A one-dimensional mixture of one Bose gas and one Fermi gas with contact repulsion

Spinless particles fill an infinite line, with ħ = 1, total density 1 and pair potentials λc δ(x − x′). We bound the ground-state energy per particle, E, at λ = 0.05, 0.2, 1 and 10.

Species | Density | Mass | c with A | c with B
A (boson) | 0.7 | 1 | 8 | 3
B (fermion) | 0.3 | 2 | 3 | –

Bounds on E and e(γ) are rounded outwards (lower ones down, upper ones up). Gaps come from the printed numbers.

A Lieb–Liniger gas of density n, inverse mass μ and coupling g has the energy density μn³e(γ)/2, with γ = g/(μn). Here e rises from γ at weak coupling to π²/3, and is enclosed from its integral equation, at the unrounded γ. The lowest state of any symmetry is bosonic, so this is a lower bound for any set of species that share μ and g. Split H into such pieces, where the μ's of those that hold a species add to at most its 1/mass, and the g's of those that hold a pair to at most its λc. The pieces' energies add to a lower bound. Like fermions never meet, so their coupling counts as ∞.

λ | Piece | n | μ | g | γ | e(γ) ≥ | Energy
0.05 | AB | 1 | 0.19 | 0.15 | 0.789 | 0.5315 | 0.05049
0.05 | A | 0.7 | 0.81 | 0.25 | 0.441 | 0.3291 | 0.04572
0.05 | B | 0.3 | 0.31 | ∞ | ∞ | 3.289 | 0.01376
So E ≥ 0.1099.
0.2 | AB | 1 | 0.42 | 0.6 | 1.43 | 0.8327 | 0.1749
0.2 | A | 0.7 | 0.58 | 1 | 2.46 | 1.200 | 0.1194
0.2 | B | 0.3 | 0.08 | ∞ | ∞ | 3.289 | 0.0036
So E ≥ 0.297.
1 | AB | 1 | 0.5 | 3 | 6.00 | 1.918 | 0.4795
1 | A | 0.7 | 0.5 | 5 | 14.3 | 2.543 | 0.2181
So E ≥ 0.697.
10 | AB | 1 | 0.5 | 30 | 60.0 | 3.081 | 0.7703
10 | A | 0.7 | 0.5 | 50 | 143 | 3.199 | 0.2743
So E ≥ 1.044.

From above, a group of species shares one Lieb–Liniger wavefunction, with μ averaged over its particles and g over its pairs. Groups that overlap are independent, and add the mean field λc n n′ for each two of their species. Separate domains divide the line; n is then the density inside one, and its energy is weighted by its share.

λ | Group | Domain (share) | n | μ | g | γ | e(γ) ≤ | Energy
0.05 | A | 1 (1) | 0.7 | 1 | 0.4 | 0.571 | 0.4091 | 0.07016
0.05 | B | 1 (1) | 0.3 | 0.5 | ∞ | ∞ | 3.290 | 0.02221
Mean field adds 0.03150, so E ≤ 0.1239.
0.2 | A | 1 (1) | 0.7 | 1 | 1.6 | 2.29 | 1.146 | 0.1965
0.2 | B | 1 (1) | 0.3 | 0.5 | ∞ | ∞ | 3.290 | 0.0222
Mean field adds 0.1260, so E ≤ 0.345.
1 | A | 1 (0.71) | 70/71 | 1 | 8 | 8.11 | 2.1573 | 0.7339
1 | B | 2 (0.29) | 30/29 | 0.5 | ∞ | ∞ | 3.2899 | 0.2641
So E ≤ 0.998.
10 | A | 1 (0.74) | 35/37 | 1 | 80 | 84.6 | 3.140 | 0.9834
10 | B | 2 (0.26) | 15/13 | 0.5 | ∞ | ∞ | 3.290 | 0.3285
So E ≤ 1.312.

Method | λ = 0.05 | λ = 0.2 | λ = 1 | λ = 10
E ≥, pieces of one species (0.02 s per λ) | 0.0923 | 0.218 | 0.434 | 0.567
E ≥, pieces of up to two species (0.06 s) | 0.1099 | 0.297 | 0.697 | 1.044
E ≤, all independent | 0.1239 | 0.345 | 1.065 | 6.868
E ≤, one group | 1.3982 | 1.399 | 1.399 | 1.399
E ≤, all apart | 0.2440 | 0.524 | 0.998 | 1.312
E ≤, best grouping | 0.1239 | 0.345 | 0.998 | 1.312
best gap/upper bound | 11% | 14% | 30% | 20%